5 to 35 fermions held together by a logarithmic potential

N identical fermions move in the three-dimensional continuum at zero total momentum, with H = Σpᵢ²/2m + Σv(rᵢⱼ) over all pairs and v(r) = ln r. Units are ħ = m = 1. They have two spin states. Bound the bottom E of the spectrum when these hold 3 + 2, 4 + 4, 9 + 8 or 18 + 17 particles.

Bounds are rounded outwards (lower ones down, upper ones up), with each boson energy in the summary rounded up. Gaps come from the printed numbers.

Pairs. At zero total momentum H is the sum over pairs of ap² + v with a = 2/N (Hall–Post), so an even pair is above that operator's lowest even level, and an odd pair above its lowest odd one. Even pairs outnumber odd ones by at most Σ(column − row) over the Young diagram whose columns are the spin populations.
Stars. H is also half the sum, over each choice of a central particle, of the others moving independently around it in ap² + v with a = 1/(N − 1) (Lévy-Leblond). They must fill its levels by Pauli's rule. Let Fₙ be the sum of the lowest n states; labels such as 1p count the levels within a partial wave. A spin state with n particles then contributes [(N − n)Fₙ + nFₙ₋₁]/2.
Upper bounds come from determinants of oscillator orbitals, the lowest being exp(−r²/2s), filled in the order x, y, z, xx, xy, xz, yy, …. With Q quanta, their internal kinetic energy is (Q + (3/2)(N − 1))/2s, and their potential energy is a sum of Talmi integrals Iₖ, the means of v in the densities r²ᵏ exp(−r²/2s). As v is concave in r², any tangent α + λr² lies above it, and that solvable problem bounds E from the same side (envelope theory).

N = 3 + 2. At a = 2/5 the even and odd levels are at least 0.586 and 1.182. The diagram gives −2, so at least 6 of the 10 pairs are odd, and E ≥ 4 × 0.586 + 6 × 1.182 ≥ 9.43. At a = 1/4 the lowest states are at or above 0.351 (1s) and 0.947 (1p ×3), so E ≥ F₃ + 3 F₂ + F₁ = 1 × 2.245 + 3 × 1.298 + 1 × 0.351 ≥ 6.49. The determinant has Q = 3 and ⟨H⟩ = 4.5/s + (7/2)I₀ + (11/2)I₁ + I₂. At s = 0.9, I₀, I₁, … ≈ 0.3121, 0.6455, 0.8455, so ⟨H⟩ ≈ 5.00 + 5.49 and E ≤ 10.49. The tangent at r = 2.01 has α ≈ 0.1981 and λ ≈ 0.1238, so E ≤ 10α + 9√(10λ) ≤ 12.00.

N = 4 + 4. At a = 1/4 the even and odd levels are at least 0.3511 and 0.9479. The diagram gives −8, so at least 18 of the 28 pairs are odd, and E ≥ 10 × 0.3511 + 18 × 0.9479 ≥ 20.57. At a = 1/7 the lowest states are at or above 0.0713 (1s) and 0.6681 (1p ×3), so E ≥ 4 F₄ + 4 F₃ = 4 × 2.0756 + 4 × 1.4075 ≥ 13.93. The determinant has Q = 6 and ⟨H⟩ = 8.25/s + (31/4)I₀ + (33/2)I₁ + (15/4)I₂. At s = 0.589, I₀, I₁, … ≈ 0.10015, 0.43349, 0.63349, so ⟨H⟩ ≈ 14.007 + 10.304 and E ≤ 24.32. The tangent at r = 1.67 has α ≈ 0.01282 and λ ≈ 0.1793, so E ≤ 28α + 16.5√(16λ) ≤ 28.31.

N = 9 + 8. At a = 2/17 the even and odd levels are at least −0.0258 and 0.5711. The diagram gives −56, so at least 96 of the 136 pairs are odd, and E ≥ 40 × (−0.0258) + 96 × 0.5711 ≥ 53.79. At a = 1/16 the lowest states are at or above −0.3420 (1s), 0.2548 (1p ×3), 0.4611 (2s) and 0.6270 (1d ×5), so E ≥ 4 F₉ + 9 F₈ + 4 F₇ = 4 × 3.3915 + 9 × 2.7645 + 4 × 2.1375 ≥ 46.99. The determinant has Q = 24 and ⟨H⟩ = 24/s + (187/8)I₀ + (619/8)I₁ − (95/8)I₂ + (305/8)I₃ + 9I₄. At s = 0.353, I₀, I₁, … ≈ −0.15583, 0.17751, 0.37751, 0.52037, 0.63148, so ⟨H⟩ ≈ 67.989 + 31.132 and E ≤ 99.13. The tangent at r = 1.45 has α ≈ −0.1284 and λ ≈ 0.2378, so E ≤ 136α + 48√(34λ) ≤ 119.03.

N = 18 + 17. At a = 2/35 the even and odd levels are at least −0.3868 and 0.2100. The diagram gives −272, so on average at least 433.5 of the 595 pairs are odd, and E ≥ 161.5 × (−0.3868) + 433.5 × 0.2100 ≥ 28.5. At a = 1/34 the lowest states are at or above −0.7189 (1s), −0.1221 (1p ×3), 0.0842 (2s), 0.2501 (1d ×5), 0.3877 (2p ×3) and 0.5209 (1f ×7), so E ≥ 8.5 F₁₈ + 18 F₁₇ + 8.5 F₁₆ = 8.5 × 4.0171 + 18 × 3.4962 + 8.5 × 2.9753 ≥ 122.3. The determinant has Q = 75 and ⟨H⟩ = 63/s + ⟨V⟩. At s = 0.212, ⟨H⟩ ≈ 297.2 + 45.6 and E ≤ 342.8. The tangent at r = 1.25 has α ≈ −0.27686 and λ ≈ 0.32000, so E ≤ 595α + 126√(70λ) ≤ 431.7.

Summary. The first bound puts every pair in the even level. The gap is between the best lower bound and the upper one, relative to the trial state's kinetic energy.
N | no Pauli rule | parity | stars | upper bound | gap
3 + 2 | 5.86 | 9.43 | 6.49 | 10.49 | 21% (parity)
4 + 4 | 9.83 | 20.57 | 13.93 | 24.32 | 27% (parity)
9 + 8 | −3.51 | 53.79 | 46.99 | 99.13 | 67% (parity)
18 + 17 | −230.2 | 28.5 | 122.3 | 342.8 | 74% (stars)
Subtracting the energy of a Gaussian state of as many bosons proves that antisymmetry costs at least 9.43 − 6.10 = 3.33 for N = 5, 20.57 − 10.49 = 10.08 for N = 8, 53.79 + 0.33 = 54.12 for N = 17 and 122.3 + 216.3 = 338.6 for N = 35.